BeHe₃⁹⁺ as a long rectangle: a two-sided bound from Temple's inequality, with the next level bounded by Sturmians

An electron moves around these fixed nuclei, with positions (x, y, z) in bohr:
  1: charge 4 at (0.102, 0.051, 0)
  2: charge 2 at (0.102, −0.229, 0)
  3: charge 2 at (−0.458, 0.051, 0)
  4: charge 2 at (−0.458, −0.229, 0)
E is the ground-state energy. In atomic units, without the constant repulsion between the nuclei, H = −∇²/2 + V, where V is the sum over the nuclei of −(charge)/(distance from the nucleus). Write Δ for ∇².
A variational calculation with many Gaussians gives E ≈ −21.681 (computed). It guides the search, but the proof does not rely on it. The task is to bound E from both sides, without a basis set. Proved bounds are rounded outwards at each step, and the window comes from the printed bounds.

Let E₁ be the next level among states that are even in z, as the lowest one is. On these states (H − E)(H − E₁) ≥ 0, as no level lies between. For a trial state with mean ⟨H⟩ < E₁ and variance σ² = ⟨H²⟩ − ⟨H⟩², that gives
  ⟨H⟩ − σ²/(E₁ − ⟨H⟩) ≤ E ≤ ⟨H⟩ (Temple's inequality).
E₁ may be replaced by a proved lower bound that is still above ⟨H⟩, but not by a variational estimate, which is too high. So first bound E₁ from below.

Let T = (k² − ∇²)/2. By the Birman–Schwinger principle, H has as many levels below −k²/2 as −kT⁻¹V has eigenvalues above k. For one nucleus of charge Z, that operator's eigenvalues are Z/n, and its eigenfunctions are the Sturmians of shell n, which are hydrogen-like orbitals that all have the exponent k. Keep the shells n ≤ N on each nucleus, and raise its other eigenvalues to Z/(N + 1). In the inner product ⟨f|T|g⟩, that gives
  −kT⁻¹V ≤ C + F,
where the number C is the sum of Z/(N + 1) over the nuclei, and F is the sum of Z(1/n − 1/(N + 1)) times the projection on each shell that is kept. F has finite rank, so its eigenvalues are those of a small matrix of the Sturmians' overlaps. These are polynomials times exponentials, such as (1 + kR) exp(−kR) for two 1s Sturmians a distance R apart. If C plus F's second largest eigenvalue on these states is at most k, then E₁ ≥ −k²/2. Here are the smallest such k, rounded up, as shells are added:
  N | size of the matrix | C | k | F's two largest eigenvalues | −k²/2, rounded down
  1 | 4 | 5.000 | 6.4 | 2.401, 1.393 | −20.5
  2 | 16 | 3.333 | 5.54 | 3.796, 2.198 | −15.4
  3 | 40 | 2.500 | 5.37 | 4.615, 2.864 | −14.5
At k = 5.37, the condition was verified in interval arithmetic, which proves E₁ ≥ −14.5.

Terms that are alike share a coefficient, and are written as sums:
  Σ is over all the nuclei
  Σ_A is over nucleus 1
  Σ_D is over nucleus 4
  Σ_K is over the pair (1, 2), 0.28 apart
  Σ_L is over the pair (3, 4), 0.28 apart
  Σ_M is over the pair (1, 3), 0.56 apart
  Σ_N is over the pair (2, 4), 0.56 apart
  Σ_O is over the pair (1, 4), 0.63 apart
  Σ_P is over the pair (2, 3), 0.63 apart
Inside a sum, a is the electron's distance from the first nucleus and b from the second. So |∇a| = 1 and Δa = 2/a, and c = ∇a·∇b is the cosine of the angle between the directions to the two nuclei. Also r² = x² + y² + z².

Now take ψ = P, with P a combination of Slater-like functions, so that Hψ = VP − ΔP/2. The variance is the mean square of Hψ/ψ − ⟨H⟩, the deviation of the local energy. The tables of regions show where that is large, but do not steer the search. Each round scans a fixed list of functions, with exponents and constants sized from the variational calculation, skipping any that are nearly combinations of those in use. Of the candidates that do not raise ⟨H⟩ too far, it keeps the one that gives the least σ². The others shown are sampled afterwards, favouring a low σ² or ⟨H⟩ but leaving out near-ties with the one kept. These rounds are only computed, and the last state is then treated rigorously.

Using the computed E, draw an exponent at random near 0.9√(−2E), and round it. Start with equal orbitals on all the nuclei, P = Σ(exp(−6.1a)).
Then ⟨H⟩ ≈ −19.3 and σ² ≈ 180. Temple's correction is about 180/4.8 ≈ 38.

Round 1. The variance comes from these regions:
  region | probability | share of σ² | mean deviation there
  within 0.1 of nucleus 1 | 3% | 2% | 1
  within 0.1 of nucleus 2 | 3% | 25% | 26
  within 0.1 of nucleus 3 | 2% | 28% | 30
  within 0.1 of nucleus 4 | 3% | 29% | 30
  in between | 85% | 16% | −3
  over 0.5 from every nucleus | 4% | under 0.5% | −3.2
Some of the candidates have these Laplacians:
  f = Σ_P(ab exp(−5a − 5b)), Δf = Σ_P((2a/b + 2b/a − 10a(2 + c) − 10b(2 + c) + 2c + 50ab(1 + c)) exp(−5a − 5b)).
  f = exp(−6.1√(0.3 + r²)), Δf = (37.21r²/(0.3 + r²) + 6.1r²/((0.3 + r²)√(0.3 + r²)) − 18.3/√(0.3 + r²)) exp(−6.1√(0.3 + r²)).
  f = Σ_L(exp(−10a − 10b)), Δf = Σ_L((−20/a − 20/b + 200 + 200c) exp(−10a − 10b)).
  f = Σ_O(exp(−4.88a − 1.22b)), Δf = Σ_O((−9.76/a − 2.44/b + 1.4884(17 + 8c)) exp(−4.88a − 1.22b)).
  f = Σ_P(exp(−5a − 5b)), Δf = Σ_P((−10/a − 10/b + 50 + 50c) exp(−5a − 5b)).
With the coefficients that minimize σ² for each of the 90 candidates, the results include:
  function | its coefficient | ⟨H⟩ | σ²
  Σ_P(ab exp(−5a − 5b)) | 160 | −20.43 | 28.1
  exp(−6.1√(0.3 + r²)) | 39 | −20.93 | 33.9
  Σ_L(exp(−10a − 10b)) | −4.5 | −19.74 | 134
  Σ_O(exp(−4.88a − 1.22b)) | 14 | −21.43 | 21.7
  Σ_P(exp(−5a − 5b)) | 9.0 | −19.46 | 166
Keep Σ_O(exp(−4.88a − 1.22b)). Rounded, P = Σ(exp(−6.1a)) + 14 Σ_O(exp(−4.88a − 1.22b)).
Then ⟨H⟩ ≈ −21.4 and σ² ≈ 22. Temple's correction is about 22/6.9 ≈ 3.2.

Round 2. The variance comes from these regions:
  region | probability | share of σ² | mean deviation there
  within 0.1 of nucleus 1 | 7% | 61% | 10
  within 0.1 of nucleus 2 | 1% | 4% | −7
  within 0.1 of nucleus 3 | 1% | 5% | 6
  within 0.1 of nucleus 4 | 1% | 11% | 13
  in between | 86% | 19% | −0.7
  over 0.5 from every nucleus | 4% | under 0.5% | −0.7
Some of the candidates have these Laplacians:
  f = Σ_P(exp(−3.05a − 3.05b)), Δf = Σ_P((−6.1/a − 6.1/b + 18.605(1 + c)) exp(−3.05a − 3.05b)).
  f = Σ_M(exp(−3.05a − 3.05b)/(a + b)), Δf = Σ_M((−6.1/(a(a + b)) − 6.1/(b(a + b)) + 18.605(1 + c)/(a + b) − 2/(a(a + b)²) − 2/(b(a + b)²) + 12.2(1 + c)/(a + b)² + 4(1 + c)/(a + b)³) exp(−3.05a − 3.05b)).
  f = Σ_D(a exp(−10a)), Δf = Σ_D((2/a − 40 + 100a) exp(−10a)).
  f = y exp(−10√(0.3 + r²)), Δf = (100r²y/(0.3 + r²) + 10r²y/((0.3 + r²)√(0.3 + r²)) − 50y/√(0.3 + r²)) exp(−10√(0.3 + r²)).
  f = Σ_M(exp(−6.1a)/(1 + b)), Δf = Σ_M((−12.2/(a(1 + b)) + 37.21/(1 + b) − 2/(b(1 + b)²) + 12.2c/(1 + b)² + 2/(1 + b)³) exp(−6.1a)).
  f = Σ_K((a + b)² exp(−3.05a − 3.05b)), Δf = Σ_K((4(a + b)/a − 6.1(a + b)²/a + 4(a + b)/b − 6.1(a + b)²/b + 4(1 + c) − 24.4(1 + c)(a + b) + 18.605(1 + c)(a + b)²) exp(−3.05a − 3.05b)).
With the coefficients that minimize σ² for each of the 89 candidates, the results include:
  function | its coefficient | ⟨H⟩ | σ²
  Σ_P(exp(−3.05a − 3.05b)) | 18 | −21.52 | 5.82
  Σ_M(exp(−3.05a − 3.05b)/(a + b)) | no gain (meaning under about 1%)
  exp(−6.1√(0.3 + r²)) | 33 | −21.54 | 5.62
  Σ_D(a exp(−10a)) | 4.0 | −21.44 | 19.6
  y exp(−10√(0.3 + r²)) | no gain
  Σ_M(exp(−6.1a)/(1 + b)) | −8.5 | −21.59 | 6.60
  Σ_K((a + b)² exp(−3.05a − 3.05b)) | 5.4 | −21.38 | 13.8
Keep exp(−6.1√(0.3 + r²)). Rounded, P = Σ(exp(−6.1a)) + 10 Σ_O(exp(−4.88a − 1.22b)) + 30 exp(−6.1√(0.3 + r²)).
Then ⟨H⟩ ≈ −21.55 and σ² ≈ 5.7. Temple's correction is about 5.7/7.1 ≈ 0.80.

Round 3. The variance comes from these regions:
  region | probability | share of σ² | mean deviation there
  within 0.1 of nucleus 1 | 5% | 5% | within ±0.05
  within 0.1 of nucleus 2 | 2% | 16% | −7
  within 0.1 of nucleus 3 | 1% | 10% | 3
  within 0.1 of nucleus 4 | under 0.5% | 21% | 9
  in between | 86% | 44% | −0.1
  over 0.5 from every nucleus | 6% | 4% | 1.8
Some of the candidates have these Laplacians:
  f = Σ_P((a + b)² exp(−3.05a − 3.05b)), Δf = Σ_P((4(a + b)/a − 6.1(a + b)²/a + 4(a + b)/b − 6.1(a + b)²/b + 4(1 + c) − 24.4(1 + c)(a + b) + 18.605(1 + c)(a + b)²) exp(−3.05a − 3.05b)).
  f = Σ_P(exp(−4.88a − 1.22b)), Δf = Σ_P((−9.76/a − 2.44/b + 1.4884(17 + 8c)) exp(−4.88a − 1.22b)).
  f = Σ_M((a − b)² exp(−3.05a − 3.05b)), Δf = Σ_M((4(a − b)/a − 6.1(a − b)²/a − 4(a − b)/b − 6.1(a − b)²/b + 4(1 − c) + 18.605(1 + c)(a − b)²) exp(−3.05a − 3.05b)).
  f = Σ_K(exp(−5a − 5b)), Δf = Σ_K((−10/a − 10/b + 50 + 50c) exp(−5a − 5b)).
  f = Σ_K(exp(−6.1b)/(1 + a)), Δf = Σ_K((−12.2/(b(1 + a)) + 37.21/(1 + a) − 2/(a(1 + a)²) + 12.2c/(1 + a)² + 2/(1 + a)³) exp(−6.1b)).
  f = Σ_A(exp(−6.1a)/(0.3 + a)), Δf = Σ_A((−12.2/(a(0.3 + a)) + 37.21/(0.3 + a) − 2/(a(0.3 + a)²) + 12.2/(0.3 + a)² + 2/(0.3 + a)³) exp(−6.1a)).
With the coefficients that minimize σ² for each of the 88 candidates, the results include:
  function | its coefficient | ⟨H⟩ | σ²
  Σ_P((a + b)² exp(−3.05a − 3.05b)) | no gain
  Σ_P(exp(−4.88a − 1.22b)) | 3.9 | −21.61 | 3.00
  Σ_M((a − b)² exp(−3.05a − 3.05b)) | −2.2 | −21.55 | 5.53
  Σ_K(exp(−5a − 5b)) | 4.3 | −21.59 | 2.90
  Σ_K(exp(−6.1b)/(1 + a)) | 1.9 | −21.59 | 3.25
  Σ_A(exp(−6.1a)/(0.3 + a)) | −0.13 | −21.56 | 5.46
Keep Σ_K(exp(−5a − 5b)). Rounded, P = Σ(exp(−6.1a)) + 13 Σ_O(exp(−4.88a − 1.22b)) + 50 exp(−6.1√(0.3 + r²)) + 4 Σ_K(exp(−5a − 5b)).
Then ⟨H⟩ ≈ −21.59 and σ² ≈ 2.9. Temple's correction is about 2.9/7.1 ≈ 0.41.

Round 4. The variance comes from these regions:
  region | probability | share of σ² | mean deviation there
  within 0.1 of nucleus 1 | 5% | 8% | −0.4
  within 0.1 of nucleus 2 | 2% | 5% | −2.3
  within 0.1 of nucleus 3 | under 0.5% | 4% | −2
  within 0.1 of nucleus 4 | under 0.5% | 10% | 3
  in between | 86% | 63% | −0.1
  over 0.5 from every nucleus | 7% | 10% | 2.1
Some of the candidates have these Laplacians:
  f = Σ_N(ab exp(−5a − 5b)), Δf = Σ_N((2a/b + 2b/a − 10a(2 + c) − 10b(2 + c) + 2c + 50ab(1 + c)) exp(−5a − 5b)).
  f = Σ_L(exp(−4.88a − 1.22b)), Δf = Σ_L((−9.76/a − 2.44/b + 1.4884(17 + 8c)) exp(−4.88a − 1.22b)).
  f = Σ_M(exp(−4.88a − 1.22b)), Δf = Σ_M((−9.76/a − 2.44/b + 1.4884(17 + 8c)) exp(−4.88a − 1.22b)).
  f = Σ_L(ab exp(−5a − 5b)), Δf = Σ_L((2a/b + 2b/a − 10a(2 + c) − 10b(2 + c) + 2c + 50ab(1 + c)) exp(−5a − 5b)).
With the coefficients that minimize σ² for each of the 87 candidates, the results include:
  function | its coefficient | ⟨H⟩ | σ²
  Σ_N(ab exp(−5a − 5b)) | 61 | −21.634 | 2.16
  Σ_L(exp(−4.88a − 1.22b)) | 0.50 | −21.595 | 2.79
  Σ_M(exp(−4.88a − 1.22b)) | −2.9 | −21.604 | 2.84
  Σ_P(exp(−3.05a − 3.05b)) | 6.5 | −21.624 | 1.97
  Σ_L(ab exp(−5a − 5b)) | 28 | −21.608 | 2.16
Keep Σ_P(exp(−3.05a − 3.05b)). Rounded, P = Σ(exp(−6.1a)) + 17 Σ_O(exp(−4.88a − 1.22b)) + 40 exp(−6.1√(0.3 + r²)) + 4 Σ_K(exp(−5a − 5b)) + 6 Σ_P(exp(−3.05a − 3.05b)).
Then ⟨H⟩ ≈ −21.63 and σ² ≈ 2.0. Temple's correction is about 2.0/7.1 ≈ 0.28.

Round 5. The variance comes from these regions:
  region | probability | share of σ² | mean deviation there
  within 0.1 of nucleus 1 | 5% | 15% | 0.3
  within 0.1 of nucleus 2 | 2% | 5% | −1.5
  within 0.1 of nucleus 3 | 1% | 8% | 2
  within 0.1 of nucleus 4 | under 0.5% | 3% | −0.5
  in between | 86% | 63% | −0.1
  over 0.5 from every nucleus | 6% | 6% | 1.4
Some of the candidates have these Laplacians:
  f = Σ_K(exp(−3.05a − 3.05b)/(a + b)), Δf = Σ_K((−6.1/(a(a + b)) − 6.1/(b(a + b)) + 18.605(1 + c)/(a + b) − 2/(a(a + b)²) − 2/(b(a + b)²) + 12.2(1 + c)/(a + b)² + 4(1 + c)/(a + b)³) exp(−3.05a − 3.05b)).
  f = Σ_M(exp(−5a − 5b)), Δf = Σ_M((−10/a − 10/b + 50 + 50c) exp(−5a − 5b)).
  f = Σ_N((a − b)² exp(−3.05a − 3.05b)), Δf = Σ_N((4(a − b)/a − 6.1(a − b)²/a − 4(a − b)/b − 6.1(a − b)²/b + 4(1 − c) + 18.605(1 + c)(a − b)²) exp(−3.05a − 3.05b)).
With the coefficients that minimize σ² for each of the 86 candidates, the results include:
  function | its coefficient | ⟨H⟩ | σ²
  Σ_L(ab exp(−5a − 5b)) | 26 | −21.622 | 1.58
  Σ_K(exp(−3.05a − 3.05b)/(a + b)) | −0.90 | −21.639 | 1.51
  Σ_M(exp(−5a − 5b)) | −7.7 | −21.635 | 1.60
  Σ_N((a − b)² exp(−3.05a − 3.05b)) | 6.6 | −21.626 | 1.89
Keep Σ_K(exp(−3.05a − 3.05b)/(a + b)). Rounded, P = Σ(exp(−6.1a)) + 17 Σ_O(exp(−4.88a − 1.22b)) + 40 exp(−6.1√(0.3 + r²)) + 11 Σ_K(exp(−5a − 5b)) + 6 Σ_P(exp(−3.05a − 3.05b)) − 0.9 Σ_K(exp(−3.05a − 3.05b)/(a + b)).
Then ⟨H⟩ ≈ −21.64 and σ² ≈ 1.5. Temple's correction is about 1.5/7.1 ≈ 0.21.

Round 6. The variance comes from these regions:
  region | probability | share of σ² | mean deviation there
  within 0.1 of nucleus 1 | 5% | 9% | 0.4
  within 0.1 of nucleus 2 | 2% | 2% | −0.1
  within 0.1 of nucleus 3 | 1% | 10% | 2
  within 0.1 of nucleus 4 | under 0.5% | 4% | −0.6
  in between | 87% | 69% | −0.1
  over 0.5 from every nucleus | 5% | 6% | 1.2
Some of the candidates have these Laplacians:
  f = Σ_A(exp(−10a)), Δf = Σ_A((100 − 20/a) exp(−10a)).
  f = Σ_M(b exp(−6.1a)), Δf = Σ_M((2/b − 12.2b/a + 37.21b − 12.2c) exp(−6.1a)).
With the coefficients that minimize σ² for each of the 85 candidates, the results include:
  function | its coefficient | ⟨H⟩ | σ²
  Σ_A(exp(−10a)) | no gain
  Σ_P(exp(−5a − 5b)) | −16 | −21.641 | 1.22
  Σ_L(exp(−4.88a − 1.22b)) | −0.23 | −21.639 | 1.49
  Σ_M(b exp(−6.1a)) | 2.9 | −21.646 | 1.08
  Σ_A(exp(−6.1a)/(0.3 + a)) | 0.099 | −21.639 | 1.48
  Σ_N(ab exp(−5a − 5b)) | 44 | −21.651 | 1.33
Keep Σ_M(b exp(−6.1a)). Rounded, P = Σ(exp(−6.1a)) + 16 Σ_O(exp(−4.88a − 1.22b)) + 50 exp(−6.1√(0.3 + r²)) + 14 Σ_K(exp(−5a − 5b)) + 8 Σ_P(exp(−3.05a − 3.05b)) − 1.2 Σ_K(exp(−3.05a − 3.05b)/(a + b)) + 3 Σ_M(b exp(−6.1a)).
Then ⟨H⟩ ≈ −21.65 and σ² ≈ 1.1. Temple's correction is about 1.1/7.2 ≈ 0.15.
One more round still finds a gain, but only six rounds were planned, so stop here.

For the last state kept, integration with interval arithmetic on boxes, with separate bounds at the nuclei and far away, gives −21.654 ≤ ⟨H⟩ ≤ −21.636 and σ² ≤ 1.11. Temple's correction is at most 1.11/7.13 ≤ 0.156, which proves −21.810 ≤ E ≤ −21.636, a window of 0.17.